Contact forces on a line: energy bounds for AAB, AAAB, AAAAB and AAAAAB with masses 3 : 4

Particles on a continuous line, at zero total momentum, have H = Σpᵢ²/2mᵢ − Σgᵢⱼ δ(xᵢ − xⱼ), with ħ = 1, masses m_A = 3 and m_B = 4, and couplings g_AA = 3 and g_AB = 1. Like particles are bosons. Bound the bottom E of the spectrum of AAB, AAAB, AAAAB and AAAAAB, and test its stability.

Bounds given as decimals are rounded outwards (lower ones down, upper ones up), and decimal values of ε down. Percentages come from the printed numbers.

Pairs. If the kinetic energy is shared out as Σaᵢⱼpᵢⱼ², with pᵢⱼ conjugate to xᵢ − xⱼ, each attractive pair contributes at least −g²/4a. With μ the reduced mass, the naive a = 1/[2μ(N − 1)], for N particles, drops the pairs' overall motion, and Hall and Post's a = (mᵢ + mⱼ)/(2μΣm) does not. Their optimized version also mixes spectators' momenta into each pᵢⱼ (particles are numbered alphabetically). Percentages are gaps to the best upper bound, relative to its size.
For AAB, the attractive pairs AA and AB get a = (1/6, 7/48) and E ≥ −27/2 + 2 × (−12/7) = −237/14 (69%), or a = (1/5, 49/240) and E ≥ −45/4 + 2 × (−60/49) ≥ −13.70 (36%). With p₁₂ = (p₁ − p₂)/2 and p₁₃ = (p₁ − p₃)/2 + (1/4)p₂, the shares can be a = (0.3163, 0.1360), rounded down, and E ≥ −10.79 (7.4%).
For AAAB, the attractive pairs AA and AB get a = (1/9, 7/72) and E ≥ 3 × (−81/4) + 3 × (−18/7) = −1917/28 (99%), or a = (2/13, 49/312) and E ≥ 3 × (−117/8) + 3 × (−78/49) ≥ −48.66 (42%). With p₁₂ = (p₁ − p₂)/2 and p₁₄ = (p₁ − p₄)/2 + (1/5)(p₂ + p₃), the shares can be a = (0.21093, 0.094039), rounded down, and E ≥ −39.98 (16%).
For AAAAB, the attractive pairs AA and AB get a = (1/12, 7/96) and E ≥ 6 × (−27) + 4 × (−24/7) = −1230/7 (118%), or a = (1/8, 49/384) and E ≥ 6 × (−18) + 4 × (−96/49) = −5676/49 (44%). With p₁₂ = (p₁ − p₂)/2 and p₁₅ = (p₁ − p₅)/2 + (1/5)(p₂ + p₃ + p₄), the shares can be a = (0.16042, 0.069372), rounded down, and E ≥ −98.57 (22%).
For AAAAAB, the attractive pairs AA and AB get a = (1/15, 7/120) and E ≥ 10 × (−135/4) + 5 × (−30/7) = −5025/14 (131%), or a = (2/19, 49/456) and E ≥ 10 × (−171/8) + 5 × (−114/49) ≥ −225.4 (45%). With p₁₂ = (p₁ − p₂)/2 and p₁₆ = (p₁ − p₆)/2 + (1/5)(p₂ + p₃ + p₄ + p₅), the shares can be a = (0.12938, 0.054824), rounded down, and E ≥ −196.8 (27%).

Orderings. Cut space into the orderings of the particles, and split each contact's g into shares y and y′ for the two orderings that meet there. In one ordering, give the particles numbers u that step up by y from left to right. Completing the squares |∂ᵢΨ + 2mᵢuᵢΨ|², with Σmu shifted to 0, absorbs those shares and leaves the energy ε = −2[Σmu² − (Σmu)²/Σm], so E ≥ min ε. One choice is y = g/2. Another is Barta's, 2mᵢuᵢ = −∂ᵢ ln ψ for ψ = exp(−Σκᵢⱼ|xᵢ − xⱼ|) with κ = μg, and then ε is ψ's local energy. Mirror images are counted together.
For AAB, κ = 9/2 (AA) and 12/7 (AB).
ordering | ε for y = g/2 | 2mu from ψ | its ε
AAB | −57/4 | −87/14, 39/14, 24/7 | −9.20
ABA | −3 | −87/14, 0, 87/14 | −12.88
Halving is limited by AAB, where u = (0, 3/2, 2) and E ≥ −2[91/4 − (25/2)²/10] = −57/4 (42%). Barta's choice is limited by ABA, and gives E ≥ −12.88 (28%).
For AAAB, κ = 9/2 (AA) and 12/7 (AB).
ordering | ε for y = g/2 | 2mu from ψ | its ε
AAAB | −639/13 | −75/7, −12/7, 51/7, 36/7 | −1557/49
AABA | −279/13 | −75/7, −12/7, 12/7, 75/7 | −1917/49
Halving is limited by AAAB, where u = (0, 3/2, 3, 7/2) and E ≥ −2[331/4 − (55/2)²/13] = −639/13 (43%). Barta's choice is limited by AABA, and gives E ≥ −1917/49 (14%).
For AAAAB, κ = 9/2 (AA) and 12/7 (AB).
ordering | ε for y = g/2 | 2mu from ψ | its ε
AAAAB | −903/8 | −213/14, −87/14, 39/14, 165/14, 48/7 | −7383/98
AAABA | −2127/32 | −213/14, −87/14, 39/14, 24/7, 213/14 | −1209/14
AABAA | −51 | −213/14, −87/14, 0, 87/14, 213/14 | −8823/98
Halving is limited by AAAAB, where u = (0, 3/2, 3, 9/2, 5) and E ≥ −2[389/2 − 47²/16] = −903/8 (40%). Barta's choice is limited by AABAA, and gives E ≥ −8823/98 (12%).
For AAAAAB, κ = 9/2 (AA) and 12/7 (AB).
ordering | ε for y = g/2 | 2mu from ψ | its ε
AAAAAB | −4035/19 | −138/7, −75/7, −12/7, 51/7, 114/7, 60/7 | −7185/49
AAAABA | −2775/19 | −138/7, −75/7, −12/7, 51/7, 36/7, 138/7 | −7905/49
AAABAA | −2145/19 | −138/7, −75/7, −12/7, 12/7, 75/7, 138/7 | −8265/49
Halving is limited by AAAAAB, where u = (0, 3/2, 3, 9/2, 6, 13/2) and E ≥ −2[743/2 − 71²/19] = −4035/19 (37%). Barta's choice is limited by AAABAA, and gives E ≥ −8265/49 (8.6%).

Best shares. Maximizing min ε, with y + y′ ≥ g at each contact, is a convex problem, whose solution is rounded here. The last column compares its multipliers with the orderings' probabilities in the best one-term trial state, each rounded so that they add up to 1. For AAB:
ordering | y | ε | probability
AAB | 1.5, 0.083 | −10.09 | 0.733 / 0.765
ABA | 0.917, 0.917 | −10.10 | 0.267 / 0.235
So E ≥ −10.10, and with six decimals in y, E ≥ −10.084 (0.42%, 0.04 s).
For AAAB:
ordering | y | ε | probability
AAAB | 1.5, 1.5, −0.34 | −34.46 | 0.601 / 0.643
AABA | 1.5, 0.5, 1.34 | −34.42 | 0.399 / 0.357
So E ≥ −34.46, and with six decimals in y, E ≥ −34.44 (0.32%, 0.01 s).
For AAAAB:
ordering | y | ε | probability
AAAAB | 1.5, 1.5, 1.5, −0.769 | −80.67 | 0.518 / 0.555
AAABA | 1.5, 1.5, 0.077, 1.769 | −80.68 | 0.331 / 0.311
AABAA | 1.5, 0.923, 0.923, 1.5 | −80.68 | 0.151 / 0.134
So E ≥ −80.68, and with six decimals in y, E ≥ −80.67 (0.22%, 0.02 s).
For AAAAAB:
ordering | y | ε | probability
AAAAAB | 1.5, 1.5, 1.5, 1.5, −1.2 | −155.5 | 0.461 / 0.497
AAAABA | 1.5, 1.5, 1.5, −0.35, 2.2 | −155.6 | 0.287 / 0.274
AAABAA | 1.5, 1.5, 0.5, 1.35, 1.5 | −155.7 | 0.252 / 0.229
So E ≥ −155.7, and with six decimals in y, E ≥ −155.53 (0.17%, 0.02 s).

Upper bounds. The state exp(−Σ c × gap between neighbours) is continuous if each rate c depends only on the two groups that the gap separates, and an ordering then has weight Π1/c, as does its mirror image.
For AAB, ψ has c = 87/14 (A|AB) and 24/7 (B|AA), and the weighted mean of its unrounded ε gives E ≤ −9.99. Rates (6.2, 3.8) give −10.028, and a sum of six such terms gives −10.042 (0.2 s).
For AAAB, ψ has c = 75/7 (A|AAB), 36/7 (B|AAA) and 87/7 (AA|AB), and the weighted mean of its ε gives E ≤ −34.15. Rates (11, 6.1, 13) give −34.27, and a sum of six such terms gives −34.33 (0.7 s).
For AAAAB, ψ has c = 213/14 (A|AAAB), 48/7 (B|AAAA), 150/7 (AA|AAB) and 261/14 (AB|AAA), and the weighted mean of its ε gives E ≤ −80.10. Rates (15, 8.4, 22, 19) give −80.29, and a sum of six such terms gives −80.49 (2.6 s).
For AAAAAB, ψ has c = 138/7 (A|AAAAB), 60/7 (B|AAAAA), 213/7 (AA|AAAB), 174/7 (AB|AAAA) and 225/7 (AAA|AAB), and the weighted mean of its ε gives E ≤ −154.5. Rates (20, 11, 31, 26, 33) give −155.11, and a sum of six such terms gives −155.27 (3.7 s).

Result. The same method bounds the fragments, whose energies are the break-up thresholds. For AAB, −10.084 ≤ E ≤ −10.042. The thresholds obey E(AA) ≥ −27/4 and E(AB) ≥ −6/7, so AAB is stable by at least 3.2. For AAAB, −34.44 ≤ E ≤ −34.33. The thresholds obey E(AAA) ≥ −27.00, E(AAB) ≥ −10.09 and E(AB) + E(AA) ≥ −7.61, so AAAB is stable by at least 7.3. For AAAAB, −80.67 ≤ E ≤ −80.49. The thresholds obey E(AAAA) ≥ −67.50, E(AAAB) ≥ −34.44, E(AAA) + E(AB) ≥ −27.86 and E(AAB) + E(AA) ≥ −16.84, so AAAAB is stable by at least 12. For AAAAAB, −155.53 ≤ E ≤ −155.27. The thresholds obey E(AAAAA) ≥ −135.00, E(AAAAB) ≥ −80.67, E(AAAA) + E(AB) ≥ −68.36 and E(AAAB) + E(AA) ≥ −41.19, and the rest are no lower than the last, so AAAAAB is stable by at least 20.